Is there a gap in a qubit chain with the moves 0111 ↔ 1110 and 1001 ↔ 1010?

Each site of an infinite chain has the states |0⟩, |1⟩, and H = Σhᵢ, where hᵢ acts on 4 consecutive sites as P₁ + P₂ + P₃, with orthogonal projectors on
P₁: 2|0111⟩ − 3|1110⟩
P₂: |1001⟩ − 2|1010⟩
P₃: the span of |1000⟩, |1101⟩
Bound Δ, the infimum of the positive spectrum over all finite defects and domain walls between zero-energy states.

All bounds are rounded outwards (lower ones down, upper ones up). The percentage width comes from the printed bounds, as does the percentage after “at least”, which is rounded down.

The moves conserve the count N(1). Up to period 3, the repeating patterns on which no term acts are 0 and 1.

Upper bounds. H maps a finite defect in such patterns only to other shapes and positions of it, and any positive level among these is at least Δ (z is the Bloch phase per step, tried at ±1). A search of hundreds of defects for low levels gave these examples:
- …000 1101 000… and …000 11001 000… form a closed class, which stays in place. On it 5H = [[14,−2], [−2,6]]. Here the lowest level is (10 − 2√5)/5 ≤ 1.106.
- …111 0 111… only hops, in steps of 3. On it 13H = 26 − 6z − 6z⁻¹. At z = 1 this is 14/13.
- …000 1 000… cannot move. On it H = 1.
- …000 111… reaches more than 1000 shapes. Keeping 3, 10, 40, 200, 1000 of them, always adding the narrowest neighbour (widths up to 5, 7, 8, 10, 12), and minimizing ⟨H²⟩/⟨H⟩, which ignores zero modes, gives Δ ≤ 0.264, 0.214, 0.197, 0.191, 0.190.

On 5 sites, h₁+h₂ splits the strings on which it acts into connected classes:
00111 01110 11100: [[4,−6,0], [−6,13,−6], [0,−6,9]]/13, eigenvalues 0, 7/13, 19/13
01000 (and 5 more with this spectrum): 1
01001 01010 (and 3 more with this spectrum): [[1,−2], [−2,4]]/5, eigenvalues 0, 1
01111 11101: [[4,−6], [−6,22]]/13, characteristic polynomial 13x² − 26x + 4, eigenvalues (13 − 3√13)/13, (13 + 3√13)/13
11001 11010: [[1,−2], [−2,9]]/5, characteristic polynomial 5x² − 10x + 1, eigenvalues (5 − 2√5)/5, (5 + 2√5)/5

On 7 sites, h₁+h₂+h₃+h₄ has these lowest classes:
0000111 0001110 0011100 0111000 1110000: [[4,−6,0,0,0], [−6,13,−6,0,0], [0,−6,13,−6,0], [0,0,−6,26,−6], [0,0,0,−6,22]]/13, eigenvalues 0.0183, 0.620, 1.31, 1.60, …
the 13 strings connected to 0001111: eigenvalues 0.0169, 0.0569, 0.172, 0.547, …
0011001 0011010 (and 4 more with this spectrum): [[1,−2], [−2,9]]/5, characteristic polynomial 5x² − 10x + 1, eigenvalues (5 − 2√5)/5, (5 + 2√5)/5
0100101 0100110 0101001 0101010: [[1,0,−2,0], [0,1,0,−2], [−2,0,5,−2], [0,−2,−2,8]]/5, characteristic polynomial x(x − 1)(5x² − 10x + 1), eigenvalues 0, (5 − 2√5)/5, 1, (5 + 2√5)/5
1001001 1001010 1001100 1010001 1010010 1010100: [[2,−2,0,−2,0,0], [−2,5,0,0,−2,0], [0,0,1,0,0,−2], [−2,0,0,9,0,0], [0,−2,0,0,5,−2], [0,0,−2,0,−2,8]]/5, characteristic polynomial (25x² − 35x + 2)(5x² − 10x + 1)(25x² − 65x + 32), eigenvalues (7 − √41)/10, (5 − 2√5)/5, (13 − √41)/10, (7 + √41)/10, …
1001011 1001101 1010011 1010101: [[1,0,−2,0], [0,6,0,−2], [−2,0,5,−2], [0,−2,−2,8]]/5, characteristic polynomial 125x⁴ − 500x³ + 625x² − 250x + 4, eigenvalues 0.0167, 0.818, 1.18, 1.98

Lower bounds. Let εₘ be the least nonzero level of m consecutive terms with open ends. Terms more than 3 apart commute, so their products are ≥ 0, and ‖h‖ ≤ 1. Squaring the block and adding its translates, as Knabe did, then gives Δ ≥ (mεₘ − 3²)/(m − 3), which no length below makes positive. More flexibly, a semidefinite program makes Σᵢⱼhᵢhⱼ/(m − |i − j|) − γΣhᵢ/m + Y⊗1 − 1⊗Y ≥ 0 on the block, where Y acts on the excited states of m − 1 terms, within each class of strings that they connect. Over all translates Y cancels and only distant products are missing, so H² ≥ γH and Δ ≥ γ.
m | largest matrix | εₘ ≥ | in the class of | unknowns in Y | γ | seconds
4 | 13 | 0.0166 | 1001011 | 81 | fails (≈ −0.90) | 0.05
5 | 22 | 0.0166 | 01001011 | 291 | fails (≈ −0.15) | 0.1
6 | 49 | 0.0166 | 001001011 | 1020 | 0.0845 | 1
7 | 101 | 0.0166 | 0001001011 | 4031 | 0.176 | 14
8 | 192 | 0.0166 | 00001001011 | – | not run | 0.2

What mattered at m = 6. Each version of that inequality is limited by a worst block state (uncertified), whose products at distance 0, 1, … add up to about the best γ, in units of its energy. With Y = 0 it has ≈0, ≈0, 50, ≈0, 36, 14% of its energy on successive terms, whereas Y forces equal shares.
version | % of its energy in the leading parts of h | products by distance | γ
Y = 0 | P₂: 86, P₃: 14 | 1.000, ≈0, −1.121, −0.455, ≈0, ≈0 | none
no products beyond distance 3 | P₂: 74, P₃: 26, the rest: <1 | 1.000, −0.405, −0.669, −0.174 | none
full | P₂: 64, P₃: 36, the rest: <1 | 1.0000, −0.0900, −0.8056, −0.0635, 0.0373, 0.0063 | 0.0845

So 0.176 ≤ Δ ≤ 0.190, a width of 7.4% of the upper bound. The level ε₈ ≤ 0.0167, with ≈0, ≈0, ≈0, ≈0, 50, ≈0, 41, 9% of its energy on successive terms, lies at least 90% below Δ: the ends put it inside the bulk gap.